The best shape of cluster for the extended Hubbard model on the checkerboard lattice at n = 7/6

Spin-½ electrons move on an infinite two-dimensional lattice with sites A and B in each cell. Each cell's bonds, with the far end's cell offset in brackets, are of two types:
  α (sides): A–B, A–B(1,0), B–A(0,1), A–B(1,−1), with t = 1, V = 2
  β (diagonals): A–A(1,0), B–B(0,1), with t = 0.25, V = 0.5
Each site has six bonds.

  H = Σ_bonds [−t T_ij + V n_i n_j] + Σ_sites U d_i,

with T_ij = Σ_σ (c†_iσ c_jσ + h.c.), n_i = n_i↑ + n_i↓ and d_i = n_i↑ n_i↓. Here U = 4. There are n = 7/6 electrons per site, or 7/3 per cell, and e is the ground-state energy per site.

Which of these clusters of four sites gives the highest lower bound on e? Sites are named by position, so B10 is site B of cell (1,0).
  (a) A00 B00 B01 B02
  (b) A00 B00 B01 A10
  (c) A00 B00 B01 A02
  (d) A00 B00 A01 A10
  (e) A02 B10 B11 B12
  (f) A02 B10 B11 A12
  (g) A00 B00 A01 B01
  (h) A01 B01 B10 B11
  (i) A01 B10 A11 B11

Bounds are rounded outwards (lower ones down, upper ones up). Gaps come from the printed numbers.

Averaging a ground state over the lattice's symmetries keeps its energy and gives equivalent terms equal means. All sites are equivalent. So if a cluster operator h has the same total coefficient, for each type of term, as one cell of H − μ Σ n_i, then 2e − (7/3)μ = ⟨h⟩, which is at least the lowest level λ of h over all sectors of particle number and Sᶻ. Each bound has its own best μ, and a cluster's means refer to a mixture of the lowest states of h with the right density. A cell has four α bonds and two β bonds, so with the sites numbered as listed, equal weights are:
cluster | bonds | shape | weight of a bond (α, β) | of a site
(a) | α 12, β 23 34 | path | 4, 1 | 1/2
(b) | α 12, β 14 23 | path | 4, 1 | 1/2
(c) | α 12 34, β 23 | path | 2, 2 | 1/2
(d) | α 12 23, β 14 | path | 2, 2 | 1/2
(e) | α 13 14, β 23 34 | triangle, one dangling site | 2, 1 | 1/2
(f) | α 13 34, β 14 23 | triangle, one dangling site | 2, 1 | 1/2
(g) | α 12 23 34, β 24 | triangle, one dangling site | 4/3, 2 | 1/2
(h) | α 12 13 14, β 34 | triangle, one dangling site | 4/3, 2 | 1/2
(i) | α 12 14 23 34, β 13 24 | complete graph | 1, 1 | 1/2

Upper bounds come from trial states. Uncorrelated sites, filled at random so as to minimize just the on-site terms, have energy 163/24. A Hartree–Fock state in a doubled cell (local spins up to 0.16, hardly any net spin, densities that differ by up to 1.38 on equivalent sites) gives e ≤ 5.1439. Separate strips holding 7/9 of the bonds, in matrix-product states of bond dimension 50, give e ≤ 5.2452. A gap is the distance from a lower bound to 5.1439, relative to the energy 163/24 − 5.1439 ≈ 1.6478 gained over the uncorrelated sites.

Each bound is at its best μ. N lists the particle numbers in one optimal mixture, with uncertified probabilities.
cluster | equal weights | optimized weights | gap | N | seconds
(a) | −0.5269 | 2.3232 | 171% | 3 (0.093), 4 (0.194), 5 (0.662), 6 (0.050), others (0.001) | 0.2
(b) | −0.4798 | 2.3758 | 168% | 4 (0.52), 5 (0.30), 6 (0.18) | 0.1
(c) | 2.2539 | 2.4580 | 163% | 4 (0.33), 5 (0.67) | 0.1
(d) | 1.1415 | 3.1114 | 123% | 4 (0.458), 5 (0.417), 6 (0.125) | 0.2
(e) | 1.0571 | 3.7216 | 86% | 2 (0.04), 4 (0.54), 5 (0.08), 6 (0.34) | 0.2
(f) | 0.7885 | 3.8098 | 81% | 4 (0.43), 5 (0.47), 6 (0.10) | 0.2
(g) | 2.2890 | 3.8794 | 77% | 4 (0.425), 5 (0.484), 6 (0.091) | 0.2
(h) | 1.5959 | 4.2425 | 55% | 3 (0.34), 4 (0.15), 5 (0.02), 6 (0.49) | 0.2
(i) | 4.4826 | 4.4826 | 40% | 4 (0.33), 5 (0.67) | <0.1

Cluster (i) is best either way. Here a cluster with more bonds always gives the better optimized bound. Reweighting helps (f) most, by 3.0213.

The weights of (a), at μ = 18.67, round to
  h = −4 T_12 − 0.5 T_23 + 2.73 d_1 + 5.33 d_2 − 0.06 d_3 + 8 n_1 n_2 + n_2 n_3 − 16.61 n_1 − 19.73 n_2 − n_3.
With 0, 1, 2, … electrons the lowest levels are about 0.00, −22.47, −38.904, −38.910, −38.924, −38.924, −38.924, −37.63, −30.68. The proved minimum gives e ≥ [−38.9241 + 18.67 × 7/3]/2 ≥ 2.3196. A separate certificate, not shown, has less rounded coefficients, and its own minimum over all particle numbers gives 2.3232.

The weights of (h), at μ = 14.72, round to
  h = −1.04 T_12 − 2.96(T_13 + T_14)/2 − 0.5 T_34 + 3.51 d_1 + 1.85 d_2 + 2.64(d_3 + d_4)/2 + 1.52 n_1 n_2 + 6.48(n_1 n_3 + n_1 n_4)/2 + n_3 n_4 − 13.74 n_1 − 2.68 n_2 − 13.02(n_3 + n_4)/2.
The levels are about 0.00, −14.42, −25.43, −25.851, −25.856, −25.858, −25.871, −21.91, −14.88. The proved minimum gives e ≥ [−25.8706 + 14.72 × 7/3]/2 ≥ 4.2380. A separate certificate with less rounded coefficients gives 4.2425.

For (i) the weights, at μ = 15.19, round to
  h = −4(T_12 + T_14 + T_23 + T_34)/4 − 0.5(T_13 + T_24)/2 + 8(d_1 + d_2 + d_3 + d_4)/4 + 8(n_1 n_2 + n_1 n_4 + n_2 n_3 + n_3 n_4)/4 + (n_1 n_3 + n_2 n_4)/2 − 30.38(n_1 + n_2 + n_3 + n_4)/4.
The levels are about 0.00, −9.85, −18.15, −22.78, −26.476, −26.479, −25.58, −21.92, −16.76. The proved minimum gives e ≥ [−26.4787 + 15.19 × 7/3]/2 ≥ 4.4823. A separate certificate with less rounded coefficients gives 4.4826.

The gap 0.6613 of (i) splits among the terms of H by the difference of their uncertified means:
term | coefficient per site | mean in the bound | in the best trial state | part of the gap
T_ij on α bonds | −2 | 0.9066 | 0.4798 | 0.854
T_ij on β bonds | −0.25 | −0.3261 | 0.0920 | −0.105
d_i | 4 | 0.3885 | 0.4471 | 0.234
n_i n_j on α bonds | 4 | 0.9607 | 0.8557 | −0.420
n_i n_j on β bonds | 0.5 | 1.6349 | 1.8303 | 0.098

Two shapes can share H, each adding its own λ. Pairing (i) with (a), (b), (c), (d), (e), (f), (g) or (h) gains nothing at this precision.

Result: 4.4826 ≤ e ≤ 5.1439, a gap of 40%. The lower bound comes from the separate certificate for cluster (i).

With U and V tripled, the optimized bounds become (a) 13.4063, (b) 13.5059, (c) 13.5990, (d) 14.1373, (e) 15.7214, (f) 15.7434, (g) 15.9897, (h) 16.0386 and (i) 16.4613, so the lead is unchanged.